A lower bound worked in full for BNSi, (4e, 4o)

The model geometry is linear, with these bond lengths in Å: B–N 1.37; Si–N 1.59. H is the Coulomb Hamiltonian of 4 electrons in the 4 natural orbitals of a ¹A₁ CASSCF/cc-pVDZ solution, with 11 inner orbitals (9 a₁, 1 b₁, 1 b₂) kept full.

Orbitals (C2v labels; main atomic weights):
1 (b₁), 2 (b₂): π(B–N, Si–N); N 2p 70%, Si 3p 20%
3 (b₁), 4 (b₂): π*(Si–N); Si 3p 54%, N 2p 27%, non-valence 14%

With E_pq = Σ_σ a†_pσ a_qσ, and leaving out the constant energy of the nuclei and inner orbitals, H = Σ h_pq E_pq + ½ Σ (pq|rs)(E_pq E_rs − δ_qr E_ps). The integrals below, rounded to whole millihartrees (mEh), define this finite model, whose lower bounds say nothing about the continuum. Those not related to them by permutation symmetry are zero.
h₁₁ = −1834, h₂₂ = −1834, h₃₃ = −1279, h₄₄ = −1279, h₁₃ = 385, h₂₄ = −385
(11|11) = 494, (22|22) = 494, (33|33) = 462, (44|44) = 462, (11|22) = 452, (11|33) = 457, (11|44) = 424, (22|33) = 424, (22|44) = 457, (33|44) = 424
(12|12) = 21, (13|13) = 130, (14|14) = 12, (23|23) = 12, (24|24) = 130, (34|34) = 19
(11|13) = −141, (11|24) = 125, (12|14) = 8, (12|23) = −8, (12|34) = −17, (13|22) = −125, (13|24) = −105, (13|33) = −125, (13|44) = −112, (14|23) = −12, (14|34) = −6, (22|24) = 141, (23|34) = 6, (24|33) = 112, (24|44) = 125

Enclose its lowest singlet energy E by a trial state and a certificate short enough to check.

Energy bounds are rounded outwards (lower ones down, upper ones up), and floors on eigenvalues and the certificate's constant are rounded down. Gaps come from the printed energies.

The determinant Φ with occupations |2200⟩ has E₀ = 2h₁₁ + 2h₂₂ + (11|11) + (22|22) + 4(11|22) − 2(12|12) = −4582. These orthogonal functions have its spin:
E₃₁E₄₂Φ, with squared norm 4 and coupling to Φ 4(13|24) − 2(14|23) = −396
E₃₁²Φ/2, with coupling to Φ (13|13) = 130, lies −2h₁₁ + 2h₃₃ − (11|11) + (33|33) − 4(11|22) + 4(22|33) + 2(12|12) − 2(23|23) = 984 above it
E₄₂²Φ/2, with coupling to Φ (24|24) = 130
E₃₁²E₄₂²Φ/4, with coupling to Φ 0
On Φ and these, H − E₀ has the lower triangle [0; −396, 4888; 130, −386, 984; 130, −386, 0, 984; 0, −396, 130, 130, 2048]. The coefficients 1, 0.06, −0.1, −0.1, 0.02 give E ≤ −4582 − 54.1504/1.0348 ≤ −4634.32. Full CI, which is numerically exact, gives E ≤ −4635.637, so the correlation energy E₀ − E is 53.637 mEh.

On 4 electrons, H is a sum over pairs of K = (h + h′)/3 + v, where h and h′ act on the pair's two electrons and v is their repulsion. A singlet has on average 3 singlet and 3 triplet pairs. Each costs at least K's lowest eigenvalue for its spin (the D condition). The normalized pair 11 has 2×(−1834)/3 + 494 = −728.7, and 12 has (−1834 − 1834)/3 + 452 ± 21. Here are K's blocks, as rounded lower triangles, each with a floor on its eigenvalues that was proved by exact elimination.
Singlet 11, 13, 22, 24, 33, 44: [−728.7; −17.9, −450.7; 21.0, −11.3, −728.7; 11.3, −29.0, 17.9, −450.7; 130.0, 4.7, 12.0, 8.5, −390.7; 12.0, −8.5, 130.0, −4.7, 19.0, −390.7] ≥ −787.0
Singlet 12, 14, 23, 34: [−749.7; 4.7, −601.7; −4.7, −122.0, −601.7; −117.0, 10.3, −10.3, −409.7] ≥ −786.5
Triplet 12, 14, 23, 34: [−791.7; −11.3, −625.7; −11.3, 88.0, −625.7; −93.0, 22.3, 22.3, −447.7] ≥ −815.5
Triplet 13, 24: [−710.7; −5.0, −710.7] ≥ −715.7
So E ≥ −3×787.0 − 3×815.5 = −4807.5, a gap of 320% of the correlation energy.

Holes give the Q condition. The full shell has the Fock elements F₁₁ = −1834 + 494 + 2×452 − 21 + 2×457 − 130 + 2×424 − 12 = 1163, F₂₂ = −1834 + 494 + 2×452 − 21 + 2×424 − 12 + 2×457 − 130 = 1163, F₃₃ = −1279 + 462 + 2×457 − 130 + 2×424 − 12 + 2×424 − 19 = 1632, F₄₄ = −1279 + 462 + 2×424 − 12 + 2×457 − 130 + 2×424 − 19 = 1632, F₁₃ = −341 and F₂₄ = 341, and the energy tr(h + F) = −636. Its 4 holes have −F for h and the same repulsion, and form 3 singlet and 3 triplet pairs.
Singlet 11, 13, 22, 24, 33, 44: [−281.3; −38.7, −344.7; 21.0, −11.3, −281.3; 11.3, −29.0, 38.7, −344.7; 130.0, −16.0, 12.0, 8.5, −626.0; 12.0, −8.5, 130.0, 16.0, 19.0, −626.0] ≥ −681.8
Singlet 12, 14, 23, 34: [−302.3; 19.3, −495.7; −19.3, −122.0, −495.7; −117.0, −4.3, 4.3, −645.0] ≥ −681.2
Triplet 12, 14, 23, 34: [−344.3; 3.3, −519.7; 3.3, 88.0, −519.7; −93.0, 7.7, 7.7, −683.0] ≥ −707.4
Triplet 13, 24: [−604.7; −5.0, −604.7] ≥ −609.7
So E ≥ −636 − 3×681.8 − 3×707.4 = −4803.6, a gap of 313%.

Subtracting squares first does better. Let γ_pq = ⟨E_pq⟩ and Γ_pq,rs = Σ_στ ⟨a†_pσ a†_qτ a_sτ a_rσ⟩ = Γ_qp,sr = Γ_rs,pq in a real state, so that ⟨H⟩ = Σ h_pq γ_pq + ½ Σ (pr|qs) Γ_pq,rs. ‖B‖² is ⟨B†B⟩ summed over any spin components, P†_pq = a†_p↑a†_q↓ + a†_q↑a†_p↓ (one term if p = q), and σ_pq = a†_p σ a_q with Pauli's matrices.
s₁ = ‖E₁₃ − 0.97E₂₄ + 0.24E₃₁ − 0.24E₄₂‖² = 0.0576γ₁₁ + 0.0576γ₂₂ + γ₃₃ + 0.9409γ₄₄ + 1.0576Γ₁₃,₃₁ + 0.9985Γ₂₄,₄₂ + 0.48Γ₁₁,₃₃ − 0.9456Γ₁₂,₃₄ − 2.0552Γ₁₄,₃₂ + 0.4656Γ₂₂,₄₄
s₂ = ‖P†₂₂ + 0.77P†₁₁ + 0.15P†₄₄ + 0.12P†₃₃‖² = 1.6298 − 0.5929γ₁₁ − γ₂₂ − 0.0144γ₃₃ − 0.0225γ₄₄ + 0.29645Γ₁₁,₁₁ + 0.5Γ₂₂,₂₂ + 0.0072Γ₃₃,₃₃ + 0.01125Γ₄₄,₄₄ + 0.77Γ₁₁,₂₂ + 0.0924Γ₁₁,₃₃ + 0.1155Γ₁₁,₄₄ + 0.12Γ₂₂,₃₃ + 0.15Γ₂₂,₄₄ + 0.018Γ₃₃,₄₄
s₃ = ‖E₂₃ − 0.82E₂₁‖² = 0.6724γ₁₁ + γ₃₃ − 1.64γ₁₃ + 0.6724Γ₁₂,₂₁ + Γ₂₃,₃₂ − 1.64Γ₁₂,₂₃
s₄ = ‖P†₁₁ − 0.77P†₂₂ + 0.11P†₃₃ − 0.08P†₄₄‖² = 1.6114 − γ₁₁ − 0.5929γ₂₂ − 0.0121γ₃₃ − 0.0064γ₄₄ + 0.5Γ₁₁,₁₁ + 0.29645Γ₂₂,₂₂ + 0.00605Γ₃₃,₃₃ + 0.0032Γ₄₄,₄₄ − 0.77Γ₁₁,₂₂ + 0.11Γ₁₁,₃₃ − 0.08Γ₁₁,₄₄ − 0.0847Γ₂₂,₃₃ + 0.0616Γ₂₂,₄₄ − 0.0088Γ₃₃,₄₄
s₅ = ‖E₁₄ − 0.98E₂₃ + 0.72E₁₂ − 0.61E₃₄‖² = 0.5184γ₂₂ + 0.9604γ₃₃ + 1.3721γ₄₄ + 1.44γ₂₄ + 0.5184Γ₁₂,₂₁ + Γ₁₄,₄₁ + 0.9604Γ₂₃,₃₂ + 0.3721Γ₃₄,₄₃ + 1.44Γ₁₂,₄₁ − 1.4112Γ₁₃,₂₂ − 1.96Γ₁₃,₄₂ − 0.8784Γ₁₄,₂₃ − 1.22Γ₁₄,₄₃ + 1.1956Γ₂₄,₃₃
s₆ = ‖E₂₁ + 0.95E₁₄‖² = γ₁₁ + 0.9025γ₄₄ + Γ₁₂,₂₁ + 0.9025Γ₁₄,₄₁ + 1.9Γ₁₁,₂₄
s₇ = ‖σ₁₁ + 0.76σ₁₃‖² = 3γ₁₁ + 1.7328γ₃₃ + 4.56γ₁₃ − 3Γ₁₁,₁₁ − 1.1552Γ₁₃,₁₃ − 0.5776Γ₁₃,₃₁ − 4.56Γ₁₁,₁₃
s₈ = ‖σ₂₂ − 0.5σ₂₄‖² = 3γ₂₂ + 0.75γ₄₄ − 3γ₂₄ − 3Γ₂₂,₂₂ − 0.5Γ₂₄,₂₄ − 0.25Γ₂₄,₄₂ + 3Γ₂₂,₂₄
s₉ = ‖E₂₄ + 0.97E₁₃‖² = 0.9409γ₃₃ + γ₄₄ + 0.9409Γ₁₃,₃₁ + Γ₂₄,₄₂ + 1.94Γ₁₄,₃₂
s₁₀ = ‖E₁₂ + 0.58E₂₃ − 0.49E₃₄ − 0.46E₁₄‖² = γ₂₂ + 0.3364γ₃₃ + 0.4517γ₄₄ − 0.92γ₂₄ + Γ₁₂,₂₁ + 0.2116Γ₁₄,₄₁ + 0.3364Γ₂₃,₃₂ + 0.2401Γ₃₄,₄₃ − 0.92Γ₁₂,₄₁ + 1.16Γ₁₃,₂₂ − 0.5336Γ₁₃,₄₂ − 0.98Γ₁₄,₂₃ + 0.4508Γ₁₄,₄₃ − 0.5684Γ₂₄,₃₃

In ⟨H⟩ − 189s₁ − 85s₂ − 10s₃ − 60s₄ − 24s₅ − 8.8s₆ − 6.4s₇ − 9.6s₈ − 49.4s₉ − 17s₁₀, these coefficients change:
constant: −1.6298×85 − 1.6114×60 ≥ −235.22
γ₁₁: −1834 − 0.0576×189 + 0.5929×85 − 0.6724×10 + 60 − 8.8 − 3×6.4 ≈ −1769.21
γ₂₂: −1834 − 0.0576×189 + 85 + 0.5929×60 − 0.5184×24 − 3×9.6 − 17 ≈ −1782.55
γ₃₃: −1279 − 189 + 0.0144×85 − 10 + 0.0121×60 − 0.9604×24 − 1.7328×6.4 − 0.9409×49.4 − 0.3364×17 ≈ −1562.39
γ₄₄: −1279 − 0.9409×189 + 0.0225×85 + 0.0064×60 − 1.3721×24 − 0.9025×8.8 − 0.75×9.6 − 49.4 − 0.4517×17 ≈ −1559.68
γ₁₃: 770 + 1.64×10 − 4.56×6.4 ≈ 757.22
γ₂₄: −770 − 1.44×24 + 3×9.6 + 0.92×17 = −760.12
Γ₁₁,₁₁: 247 − 0.29645×85 − 0.5×60 + 3×6.4 ≈ 211
Γ₁₂,₂₁: 21 − 0.6724×10 − 0.5184×24 − 8.8 − 17 ≈ −23.97
Γ₁₃,₁₃: 457 + 1.1552×6.4 ≈ 464.39
Γ₁₃,₃₁: 130 − 1.0576×189 + 0.5776×6.4 − 0.9409×49.4 ≈ −112.67
Γ₁₄,₄₁: 12 − 24 − 0.9025×8.8 − 0.2116×17 ≈ −23.54
Γ₂₂,₂₂: 247 − 0.5×85 − 0.29645×60 + 3×9.6 ≈ 215.51
Γ₂₃,₃₂: 12 − 10 − 0.9604×24 − 0.3364×17 ≈ −26.77
Γ₂₄,₂₄: 457 + 0.5×9.6 = 461.8
Γ₂₄,₄₂: 130 − 0.9985×189 + 0.25×9.6 − 49.4 ≈ −105.72
Γ₃₃,₃₃: 231 − 0.0072×85 − 0.00605×60 ≈ 230.03
Γ₃₄,₄₃: 19 − 0.3721×24 − 0.2401×17 ≈ 5.99
Γ₄₄,₄₄: 231 − 0.01125×85 − 0.0032×60 ≈ 229.85
Γ₁₁,₁₃: −282 + 4.56×6.4 ≈ −252.82
Γ₁₁,₂₂: 21 − 0.77×85 + 0.77×60 = 1.75
Γ₁₁,₂₄: 16 − 1.9×8.8 = −0.72
Γ₁₁,₃₃: 130 − 0.48×189 − 0.0924×85 − 0.11×60 ≈ 24.83
Γ₁₁,₄₄: 12 − 0.1155×85 + 0.08×60 ≈ 6.98
Γ₁₂,₂₃: −16 + 1.64×10 = 0.4
Γ₁₂,₃₄: −210 + 0.9456×189 ≈ −31.28
Γ₁₂,₄₁: 16 − 1.44×24 + 0.92×17 = −2.92
Γ₁₃,₂₂: −16 + 1.4112×24 − 1.16×17 ≈ −1.85
Γ₁₃,₄₂: −24 + 1.96×24 + 0.5336×17 ≈ 32.11
Γ₁₄,₂₃: −34 + 0.8784×24 + 0.98×17 ≈ 3.74
Γ₁₄,₃₂: −210 + 2.0552×189 − 1.94×49.4 ≈ 82.6
Γ₁₄,₄₃: −12 + 1.22×24 − 0.4508×17 ≈ 9.62
Γ₂₂,₂₄: 282 − 3×9.6 = 253.2
Γ₂₂,₃₃: 12 − 0.12×85 + 0.0847×60 ≈ 6.88
Γ₂₂,₄₄: 130 − 0.4656×189 − 0.15×85 − 0.0616×60 ≈ 25.56
Γ₂₄,₃₃: 12 − 1.1956×24 + 0.5684×17 ≈ −7.03
Γ₃₃,₄₄: 19 − 0.018×85 + 0.0088×60 ≈ 18
Sharing each, unrounded, among its equal moments gives new integrals, and a new K.
Singlet 11, 13, 22, 24, 33, 44: [−757.47; −0.29, −758.81; 1.75, −1.31, −757.34; −0.51, −0.94, −0.12, −758.00; 24.83, 1.70, 6.88, −4.97, −581.54; 6.98, −8.49, 25.56, −2.39, 18.00, −580.09] ≥ −761.23
Singlet 12, 14, 23, 34: [−755.89; −3.15, −709.17; 1.40, 43.17, −717.75; −27.64, 19.01, −8.69, −610.70] ≥ −761.06
Triplet 12, 14, 23, 34: [−707.96; −0.23, −662.09; −1.00, −39.43, −664.21; −3.64, 9.39, 20.69, −622.68] ≥ −708.13
Triplet 13, 24: [−533.47; −33.06, −546.56] ≥ −573.72
So E ≥ −235.22 − 3×761.23 − 3×708.13 = −4643.30, a gap of 14%, and with the short trial state −4643.30 ≤ E ≤ −4634.32.

What each square buys, with the weights optimized afresh each time:
square | E ≥ with those up to it | E ≥ with all but it
s₁ | −4702.5 | −4780.4
s₂ | −4678.7 | −4700.0
s₃ | −4672.6 | −4651.2
s₄ | −4668.5 | −4669.9
s₅ | −4660.0 | −4653.1
s₆ | −4659.3 | −4646.9
s₇ | −4656.3 | −4655.0
s₈ | −4646.4 | −4656.3
s₉ | −4645.6 | −4646.2
s₁₀ | −4642.8 | −4645.6

A semidefinite program over all squares of aa, a†a† and a†a (DQG) certifies −4636.862 (a gap of 2.3%, in 0.07 s). Adding T1 and T2′, the sums of two squares of cubic operators whose three-electron terms cancel, gives −4635.965 (a gap of 0.61%, in 0.2 s).